# A lower bound from separate bonds, with squares for the couplings between them: two C–H σ bonds of 1,4-cyclohexadiene with its C6–H14 bond stretched to 2.55 Å

1,4-cyclohexadiene (C₆H₈, SMILES C1=CCC=CC1, with its heavy atoms numbered from the left), with its C6–H14 bond stretched from 1.10 to 2.55 Å. Bond lengths in Å: C6–H13 1.10. We keep 4 electrons in 4 atom-centred combinations of RHF/6-31G orbitals, and freeze the other 40. They are 1 = sp(C6→H13), 2 = s(H13), 3 = p(C6→H14), 4 = s(H14). Only the Coulomb integrals (pp|qq) and the larger exchange integrals (pq|pq) are kept, and the mean field of the others is included in h.

H = Σ h_pq E_pq + ½ Σ (pq|rs) (E_pq E_rs − δ_qr E_ps), where E_pq = a†_p↑ a_q↑ + a†_p↓ a_q↓. It is defined by these rounded integrals, in units of 10 millihartree, with h_pq = h_qp and (pq|rs) = (qp|rs) = (rs|pq). Any others are zero.
h11 = −170, h22 = −135, h33 = −144, h44 = −107, h12 = −40, h13 = −5, h23 = 3, h24 = −1, h34 = −8
(11|11) = 81, (11|22) = 49, (11|33) = 57, (11|44) = 21, (22|22) = 82, (22|33) = 35, (22|44) = 17, (33|33) = 56, (33|44) = 24, (44|44) = 56
(13|13) = 6

Proved bounds are rounded outwards, the gaps between them come from the printed numbers, and a number after “at most” is rounded up. Means, estimates and other approximate numbers below are rounded one at a time, so a list of them can miss its exact total in the last digit, and one that shows as zero may just be small. The bounds and gains that are used to compare choices come from unrounded coefficients, so a proof with rounded ones can differ from them. Choices that are combined are tuned again together, so their gains do not simply add.

The aim is to bound the lowest energy E of 4 electrons from below, while solving nothing larger than two orbitals. Write E12 for E_pq with p = 1 and q = 2, n1 = E11, T12 = E12 + E21, d1 = n1 (n1 − 1)/2 for double occupation, and |X|² = X†X.

An exchange integral K = (pq|pq) contributes −½ K n_p n_q − 2K S_p·S_q + K P_pq to H, where S_p is the spin in orbital p and P_pq = (E_pq² + E_qp²)/2 moves a pair. Between fragments, count its first term as part of the Coulomb repulsion.

## Choosing the fragments

Keep together pairs of orbitals that form bonds in the Hartree–Fock state, and give each fragment the number of electrons that it has there, rounded:
A: orbitals 1 and 2, joined by h12 = −40, with two electrons
B: orbitals 3 and 4, joined by h34 = −8, with two electrons
Solving each bond in the mean field of the rest gives occupations near m = (1.1, 0.9, 0.9, 1.1). The potential that these put on each orbital from the other fragments is (71.7, 50.2, 90.9, 38.4). Measure each fragment's excess of electrons Q, and each bond's dipole D, from them:
QA = n1 + n2 − 2, QB = n3 + n4 − 2
DA = (n1 − n2)/2 − 0.1, DB = (n3 − n4)/2 + 0.1

Then, with the mean field's double counting as the constant,
H = −124.05 + HA + HB + W − 5 T13 + 3 T23 − T24 − 12 S1·S3 + 6 P13
HA = −98.3 n1 − 84.8 n2 + 81 d1 + 82 d2 + 49 n1 n2 − 40 T12
HB = −53.1 n3 − 68.6 n4 + 56 d3 + 56 d4 + 24 n3 n4 − 8 T34
W = 31.75 QA QB + 25.5 QA DB + 11.5 QB DA + 15 DA DB

## A trial state

Each bond's lowest singlet comes from a 3 × 3 matrix. With the electrons created in the order of their orbitals, up before down, the fragments' states are close to
φA = 48|20⟩ + 50|↑↓⟩ − 50|↓↑⟩ + 35|02⟩, with ⟨HA⟩ ≈ −200.28 and ⟨DA²⟩ ≈ 0.40
φB = 14|20⟩ + 50|↑↓⟩ − 50|↓↑⟩ + 34|02⟩, with ⟨HB⟩ ≈ −105.32 and ⟨DB²⟩ ≈ 0.19
From the unrounded means, their product Φ has an energy of about −429.67. Mixing in a little of what the couplings do to it, in amounts that are tuned numerically with the whole of H, gives
ψ = (1 − 0.09 DA DB + 0.07 E13 − 0.05 E23 + 0.03 E31) Φ
and summing exactly over its determinants shows that E ≤ −430.16.

## A first bound

Each T lies between −2 and 2, so the hops between fragments contribute at least −18. Each P_pq − 2 S_p·S_q is at least −1, as its two parts act on different occupations, so the exchange contributes at least −6. W has only cross terms, and since 2xy ≥ −x² − y², it becomes a sum of squares once enough of each Q² and D² is added. What is added is subtracted from that fragment's Hamiltonian. The amounts are tuned numerically. A Q² costs nothing so long as the fragment still prefers its own number of electrons, but a D² costs its mean value, so the tuning keeps those small.

Completing squares exactly, with the last Q eliminated, confirms that
W + 47.5 QA² + 21.2 QB² + 9.3 DA² + 15.2 DB² ≥ 0.
Subtract from each fragment's Hamiltonian all the terms that were added for it to complete squares, and also μQ, with μ = −6, which changes nothing as the Q add up to zero. Its lowest levels with each number of electrons, rounded down, are then these.

| fragment | 0 | 1 | 2 | 3 | 4 |
| --- | --- | --- | --- | --- | --- |
| A | −202.10 | −187.89 | −204.12 | −179.57 | −185.30 |
| B | −96.96 | −102.15 | −109.18 | −107.85 | −108.36 |

Adding the lowest of each gives E ≥ −124.05 − 18 − 6 − 204.12 − 109.18 = −461.35.

The lower bound is at most 31.19 below the upper bound. Evaluating each nonnegative part in ψ shows where that slack lies.

| part | slack |
| --- | --- |
| the bound on the hops | 17.24 |
| the bound on the exchange | 6.01 |
| the quadratic form | 6.60 |
| fragment A, above its lowest level | 0.35 |
| fragment B, above its lowest level | 0.98 |
| rounding of the total and of the rows above | 0.01 |

## What to improve

The couplings lower the energy from Φ to ψ by only about 0.49, as they act at second order, while this bound pays for them at first order. The cure is to use squares whose large part gives zero on Φ.

For the hops, it may help to use each bond's bonding and antibonding orbitals, which are nearly full and nearly empty unless the bond is stretched. Name them after the bond, with a star for antibonding. Before normalizing, simple ones are
A = (1, 1) and A* = (1, −1) on orbitals 1 and 2, with ⟨nA*⟩ ≈ 0.03 in φA
B = (3, 4) and B* = (4, −3) on orbitals 3 and 4, with ⟨nB*⟩ ≈ 0.23 in φB
Between the normalized orbitals, the hops are
−(10/√50) T(A, B) − (5/√50) T(A, B*) − (20/√50) T(A*, B) − (35/√50) T(A*, B*)

With the best coefficients, better squares would gain this much (computed, not proved).

| better squares for | gain |
| --- | --- |
| the hops as they stand | 9.52 |
| the hops in terms of bonding and antibonding orbitals | 15.53 |
| the exchange | 4.41 |
| the dipoles | 6.48 |

Combined with the exchange and the dipoles, the two ways of treating the hops would gain about 22.05 and 26.65 in all, when tuned together. Treat the hops in terms of bonding and antibonding orbitals, the exchange and the dipoles.

Besides rounding, two things can make a proof fall short: its tuning leaves safety margins, and it doesn't split a coupling between two fragments if either unrounded part would be under a fifth of it.

## Squares for the hops that Pauli's principle blocks

A hop τ T between two nearly full orbitals p and q can hardly act. Summing over spin, |α a_p† − τ a_q†|²/α = τ T_pq + α (2 − n_p) + (τ²/α)(2 − n_q), in which both new terms nearly vanish on Φ. Between two nearly empty orbitals, use |α a_p + τ a_q|²/α in the same way. With α tuned, and rounding up,
−(10/√50) T(A, B) + 2.6(2 − nA) + 0.77(2 − nB) ≥ 0
−(35/√50) T(A*, B*) + 11.1 nA* + 2.21 nB* ≥ 0

Bond B doesn't fit that premise well: 2 − nB and nB* both have a mean of about 0.23 in Φ, so its terms don't nearly vanish, and its squares, though still valid, can leave more slack.

## Squares for the charge transfer

Let [Q > 0] and [Q < 0] project on too many and too few electrons in the fragment of orbital p. Removing an electron from p either starts from Q > 0 or ends at Q < 0, so, summing over spin,
|α a_p [Q > 0] + τ a_q|²/α + |α′ a_p† [Q < 0] − τ a_q†|²/α′ = τ T_pq + α n_p [Q > 0] + (τ²/α) n_q + α′ (2 − n_p) [Q < 0] + (τ²/α′)(2 − n_q).
The terms with α and α′ act only on ionized fragments, whose levels have room to come down. A hop's coefficient can be split into a part τ for each of its ends, to use the room in both fragments. With tuned values, and rounding up,
−(5/√50) T(A, B*) + 3.9 nB* [QB > 0] + 0.13 nA + 1.1(2 − nB*) [QB < 0] + 0.46(2 − nA) ≥ 0
−(20/√50) T(A*, B) + 23 nA* [QA > 0] + 0.35 nB + 6.8(2 − nA*) [QA < 0] + 1.18(2 − nB) ≥ 0

## Squares for the exchange

The spin S_p of one orbital in a bond turns the bond's singlet into its triplet. So does the anti-Hermitian spin current S_pq − S_qp, where S_pq = ½ a_p† σ a_q with σ the Pauli matrices. A combination Y of the two annihilates the singlet if, apart from its sign, the current's coefficient is the covalent amplitude divided by the sum of the ionic ones. Rounding that gives
Y1 = S1 − 0.6(S12 − S21)

For a spin S_r in another fragment, summing over components, |α Y_p + ½ τ S_r|²/α = τ S_p·S_r + α |Y_p|² + (τ²/4α) S_r², and α can grow until an excited level of p's fragment comes down to its ground state. With tuned values, and rounding up,
−12 S1·S3 + 25|Y1|² + 1.44 S3² ≥ 0

Removing a pair from orbital p, with b_p = a_p↓ a_p↑, either starts from Q > 0 in its fragment or ends at Q < −1. With brackets for the projectors on these, and e_p = 1 − n_p + d_p for an empty orbital, the squares |α b_p [Q > 0] + τ b_q|²/α + |α′ b_p† [Q < −1] + τ b_q†|²/α′ give, after rounding up,
6 P13 + 9.63 d1 [QA > 0] + 3.74 d3 + 34 e1 [QA < −1] + 1.06 e3 ≥ 0

## Squares for the dispersion

Give half of each product of two dipoles to each of its bonds. The terms of W with a dipole are then Σ D V, where the fields are
VA = 11.5 QB + 7.5 DB
VB = 25.5 QA + 7.5 DA
D doesn't vanish on a bond's state φ, but the anti-Hermitian current E_pq − E_qp excites φ in nearly the same way. So R = D + y (E_pq − E_qp) nearly annihilates it, when y minimizes the length of Rφ:
RA = DA − 0.41(E12 − E21), with ⟨|RA|²⟩ ≈ 0.001 in φA
RB = DB − 0.23(E34 − E43), with ⟨|RB|²⟩ ≈ 0.018 in φB
The current drops out of the cross term of the square w |R + V/2w|² = w |R|² + D V + V²/4w, because it commutes with V. That replaces D V by −V²/4w, a polarization energy, and subtracts w |R|² from the bond's Hamiltonian. So w can grow until that brings one of the bond's other levels down to φ. Tuning all the coefficients together gives w = 23 for A and w = 19.3 for B. What is left of W is its terms with two Q, which we call W′.

## The improved bound

Completing squares exactly, with the last Q eliminated, confirms that
W′ − VA²/92 − VB²/77.2 + 31.1 QA² + 18 QB² + 1.8 DA² + 1.2 DB² ≥ 0.
Subtract from each fragment's Hamiltonian all the terms that were added for it to complete squares, and also μQ, with μ = −11, which changes nothing as the Q add up to zero. Its lowest levels with each number of electrons, rounded down, are then these.

| fragment | 0 | 1 | 2 | 3 | 4 |
| --- | --- | --- | --- | --- | --- |
| A | −200.37 | −201.30 | −201.77 | −200.22 | −187.94 |
| B | −101.37 | −108.90 | −108.97 | −108.27 | −102.27 |

Adding the lowest of each gives E ≥ −124.05 − 201.77 − 108.97 = −434.79.

The lower bound is at most 4.63 below the upper bound. Evaluating each nonnegative part in ψ shows where that slack lies.

| part | slack |
| --- | --- |
| the squares for T(A, B) | 0.27 |
| the squares for T(A, B*) | 0.24 |
| the squares for T(A*, B) | 0.52 |
| the squares for T(A*, B*) | 0.68 |
| the squares for S1·S3 | 0.87 |
| the squares for P13 | 0.36 |
| the square with RA | 0.08 |
| the square with RB | 0.56 |
| the quadratic form | 0.58 |
| fragment A, above its lowest level | 0.14 |
| fragment B, above its lowest level | 0.33 |

## Result

So −434.79 ≤ E ≤ −430.16 is proved for this Hamiltonian. The window is 4.63 wide (about 46 millihartree). Diagonalizing in floating point gives E ≈ −430.34, which isn't part of the proof.

# The same method for two N–H σ bonds and one lone pair of the molecule [NH2][Al]([NH2])[NH2]

The molecule AlH₆N₃ (SMILES [NH2][Al]([NH2])[NH2], with its heavy atoms numbered from the left). Bond lengths in Å: N3–H7, N3–H8 1.01. We keep 6 electrons in 5 atom-centred combinations of RHF/6-31G orbitals, and freeze the other 34. They are 1 = sp(N3→H7), 2 = s(H7), 3 = sp(N3→H8), 4 = s(H8), 5 = p(N3). Only the Coulomb integrals (pp|qq) and the larger exchange integrals (pq|pq) are kept, and the mean field of the others is included in h.

H = Σ h_pq E_pq + ½ Σ (pq|rs) (E_pq E_rs − δ_qr E_ps), where E_pq = a†_p↑ a_q↑ + a†_p↓ a_q↓. It is defined by these rounded integrals, in millihartree, with h_pq = h_qp and (pq|rs) = (qp|rs) = (rs|pq). Any others are zero.
h11 = −3578, h22 = −2333, h33 = −3578, h44 = −2333, h55 = −3043, h12 = −441, h13 = −106, h14 = −66, h23 = −66, h24 = −85, h34 = −440
(11|11) = 924, (11|22) = 523, (11|33) = 745, (11|44) = 403, (11|55) = 632, (22|22) = 807, (22|33) = 404, (22|44) = 279, (22|55) = 384, (33|33) = 923, (33|44) = 523, (33|55) = 631, (44|44) = 807, (44|55) = 383, (55|55) = 590
(13|13) = 76, (15|15) = 59, (35|35) = 59

The aim is to bound the lowest energy E of 6 electrons from below, while solving nothing larger than two orbitals.

## Choosing the fragments

Keep together pairs of orbitals that form bonds in the Hartree–Fock state, and give each fragment the number of electrons that it has there, rounded:
A: orbitals 1 and 2, joined by h12 = −441, with two electrons
B: orbitals 3 and 4, joined by h34 = −440, with two electrons
C: orbital 5, with two electrons
Solving each bond in the mean field of the rest gives occupations near m = (1.2, 0.8, 1.2, 0.8, 2). The potential that these put on each orbital from the other fragments is (2375.8, 1476, 2374.6, 1472.8, 2058.4). Measure each fragment's excess of electrons Q, and each bond's dipole D, from them:
QA = n1 + n2 − 2, QB = n3 + n4 − 2, QC = n5 − 2
DA = (n1 − n2)/2 − 0.2, DB = (n3 − n4)/2 − 0.2

Then, with the mean field's double counting as the constant,
H = −6088.16 + HA + HB + HC + W − 106 T13 − 66 T14 − 66 T23 − 85 T24 − 152 S1·S3 + 76 P13 − 118 S1·S5 + 59 P15 − 118 S3·S5 + 59 P35
HA = −1202.2 n1 − 857 n2 + 924 d1 + 807 d2 + 523 n1 n2 − 441 T12
HB = −1203.4 n3 − 860.2 n4 + 923 d3 + 807 d4 + 523 n3 n4 − 440 T34
HC = −984.6 n5 + 590 d5
W = 448.25 QA QB + 493.25 QA QC + 214.5 QA DB + 492.25 QB QC + 213.5 QB DA + 218.5 QC DA + 218.5 QC DB + 179 DA DB

## A trial state

Each bond's lowest singlet comes from a 3 × 3 matrix. With the electrons created in the order of their orbitals, up before down, the fragments' states are close to
φA = 50|20⟩ + 46|↑↓⟩ − 46|↓↑⟩ + 29|02⟩, with ⟨HA⟩ ≈ −2294.4 and ⟨DA²⟩ ≈ 0.39
φB = 50|20⟩ + 46|↑↓⟩ − 46|↓↑⟩ + 30|02⟩, with ⟨HB⟩ ≈ −2296.7 and ⟨DB²⟩ ≈ 0.40
φC = |2⟩, with ⟨HC⟩ ≈ −1379.2
From the unrounded means, their product Φ has an energy of about −12058.4. Mixing in a little of what the couplings do to it, in amounts that are tuned numerically with the whole of H, gives
ψ = (1 − 0.08 DA DB + 0.03 E13 + 0.02 E14 + 0.02 E23 + 0.02 E24 + 0.02 E31 + 0.02 E32 + 0.02 E41 + 0.02 E42) Φ
and summing exactly over its determinants shows that E ≤ −12061.0.

## A first bound

Each T lies between −2 and 2, so the hops between fragments contribute at least −646. Each P_pq − 2 S_p·S_q is at least −1, as its two parts act on different occupations, so the exchange contributes at least −194.

Completing squares exactly, with the last Q eliminated, confirms that
W + 545 QA² + 543 QB² + 138 QC² + 126 DA² + 126 DB² ≥ 0.
Subtract from each fragment's Hamiltonian all the terms that were added for it to complete squares, and also μQ, with μ = −74, which changes nothing as the Q add up to zero. Its lowest levels with each number of electrons, rounded down, are then these.

| fragment | 0 | 1 | 2 | 3 | 4 |
| --- | --- | --- | --- | --- | --- |
| A | −2333.1 | −2150.2 | −2346.1 | −2134.8 | −2332.5 |
| B | −2325.1 | −2149.1 | −2348.5 | −2138.8 | −2334.3 |
| C | −700.0 | −1196.6 | −1379.2 | none | none |

Adding the lowest of each gives E ≥ −6088.16 − 646 − 194 − 2346.1 − 2348.5 − 1379.2 = −13001.96.

The lower bound is at most 941.0 below the upper bound.

| part | slack |
| --- | --- |
| the bound on the hops | 645.6 |
| the bound on the exchange | 194.0 |
| the quadratic form | 95.9 |
| fragment A, above its lowest level | 3.2 |
| fragment B, above its lowest level | 2.3 |
| fragment C, above its lowest level | 0.0 |

## What to improve

The couplings lower the energy from Φ to ψ by only about 2.6, as they act at second order, while this bound pays for them at first order.

For the hops, it may help to use each bond's bonding and antibonding orbitals, which are nearly full and nearly empty unless the bond is stretched. Before normalizing, simple ones are
A = (4, 3) and A* = (3, −4) on orbitals 1 and 2, with ⟨nA*⟩ ≈ 0.02 in φA
B = (4, 3) and B* = (3, −4) on orbitals 3 and 4, with ⟨nB*⟩ ≈ 0.02 in φB
Between the normalized orbitals, the hops are
−161.8 T(A, B) + 8.4 T(A, B*) + 8.4 T(A*, B) − 29.2 T(A*, B*)

With the best coefficients, better squares would gain this much (computed, not proved).

| better squares for | gain |
| --- | --- |
| the hops as they stand | 223.7 |
| the hops in terms of bonding and antibonding orbitals | 629.8 |
| the exchange | 173.3 |
| the dipoles | 95.8 |

Combined with the exchange and the dipoles, the two ways of treating the hops would gain about 521.6 and 906.6 in all, when tuned together. Treat the hops in terms of bonding and antibonding orbitals, the exchange and the dipoles.

## Squares for the hops that Pauli's principle blocks

With α tuned, and rounding up,
−161.8 T(A, B) + 162(2 − nA) + 161.7(2 − nB) ≥ 0
−29.2 T(A*, B*) + 29.2 nA* + 29.2 nB* ≥ 0

## Squares for the charge transfer

With tuned values, and rounding up,
8.4 T(A, B*) + 15 nA [QA > 0] + 4.8 nB* + 209(2 − nA) [QA < 0] + 0.4(2 − nB*) ≥ 0
8.4 T(A*, B) + 15 nB [QB > 0] + 4.8 nA* + 216(2 − nB) [QB < 0] + 0.4(2 − nA*) ≥ 0

## Squares for the exchange

The spin S_p of one orbital in a bond turns the bond's singlet into its triplet. So does the anti-Hermitian spin current S_pq − S_qp, where S_pq = ½ a_p† σ a_q with σ the Pauli matrices. A combination Y of the two annihilates the singlet if, apart from its sign, the current's coefficient is the covalent amplitude divided by the sum of the ionic ones. Rounding that gives
Y1 = S1 − 0.58(S12 − S21)
Y3 = S3 − 0.58(S34 − S43)

The spin of a filled or empty orbital gives zero on Φ as it is, so there Y_p = S_p. With tuned values, and rounding up,
−78 S1·S3 + 234|Y1|² + 6.5 S3² ≥ 0
−74 S1·S3 + 222|Y3|² + 6.2 S1² ≥ 0
−118 S1·S5 + 25.3|Y1|² + 138 S5² ≥ 0
−118 S3·S5 + 25.3|Y3|² + 138 S5² ≥ 0

Removing a pair from orbital p, with b_p = a_p↓ a_p↑, either starts from Q > 0 in its fragment or ends at Q < −1. With brackets for the projectors on these, and e_p = 1 − n_p + d_p for an empty orbital, the squares |α b_p [Q > 0] + τ b_q|²/α + |α′ b_p† [Q < −1] + τ b_q†|²/α′ give
40 P13 + 244 d1 [QA > 0] + 6.6 d3 + 400 e1 [QA < −1] + 4 e3 ≥ 0
36 P13 + 224 d3 [QB > 0] + 5.8 d1 + 345 e3 [QB < −1] + 3.8 e1 ≥ 0
59 P15 + 226 e5 [QC < −1] + 15.5 e1 ≥ 0
59 P35 + 225 e5 [QC < −1] + 15.5 e3 ≥ 0

## Squares for the dispersion

The terms of W with a dipole are then Σ D V, where the fields are
VA = 213.5 QB + 218.5 QC + 89.5 DB
VB = 214.5 QA + 218.5 QC + 89.5 DA
D doesn't vanish on a bond's state φ, but the anti-Hermitian current E_pq − E_qp excites φ in nearly the same way. So R = D + y (E_pq − E_qp) nearly annihilates it, when y minimizes the length of Rφ:
RA = DA − 0.41(E12 − E21), with ⟨|RA|²⟩ ≈ 0.002 in φA
RB = DB − 0.42(E34 − E43), with ⟨|RB|²⟩ ≈ 0.001 in φB
Tuning all the coefficients together gives w = 332 for A and w = 296 for B.

## The improved bound

Completing squares exactly, with the last Q eliminated, confirms that
W′ − VA²/1328 − VB²/1184 + 325 QA² + 337 QB² + 274 QC² + 11 DA² + 10 DB² ≥ 0.
Subtract from each fragment's Hamiltonian all the terms that were added for it to complete squares, and also μQ, with μ = 91, which changes nothing as the Q add up to zero. Its lowest levels with each number of electrons, rounded down, are then these.

| fragment | 0 | 1 | 2 | 3 | 4 |
| --- | --- | --- | --- | --- | --- |
| A | −2293.9 | −2304.9 | −2312.6 | −2308.0 | −2139.0 |
| B | −2299.0 | −2308.9 | −2315.5 | −2311.3 | −2176.1 |
| C | −1365.0 | −1374.6 | −1379.2 | none | none |

Adding the lowest of each gives E ≥ −6088.16 − 2312.6 − 2315.5 − 1379.2 = −12095.46.

The lower bound is at most 34.5 below the upper bound.

| part | slack |
| --- | --- |
| the squares for T(A, B) | 5.4 |
| the squares for T(A, B*) | 0.7 |
| the squares for T(A*, B) | 0.9 |
| the squares for T(A*, B*) | 1.0 |
| the squares for S1·S3 | 5.4 |
| the squares for P13 | 5.0 |
| the squares for S1·S5 | 0.0 |
| the squares for P15 | 1.7 |
| the squares for S3·S5 | 0.0 |
| the squares for P35 | 1.8 |
| the square with RA | 1.4 |
| the square with RB | 1.3 |
| the quadratic form | 3.3 |
| fragment A, above its lowest level | 2.7 |
| fragment B, above its lowest level | 3.8 |
| fragment C, above its lowest level | 0.0 |
| rounding of the total and of the rows above | 0.1 |

## Result

So, rounding outwards, −12095.5 ≤ E ≤ −12061.0 is proved for this Hamiltonian. The window is 34.5 millihartree wide. Diagonalizing in floating point gives E ≈ −12062.8, which isn't part of the proof.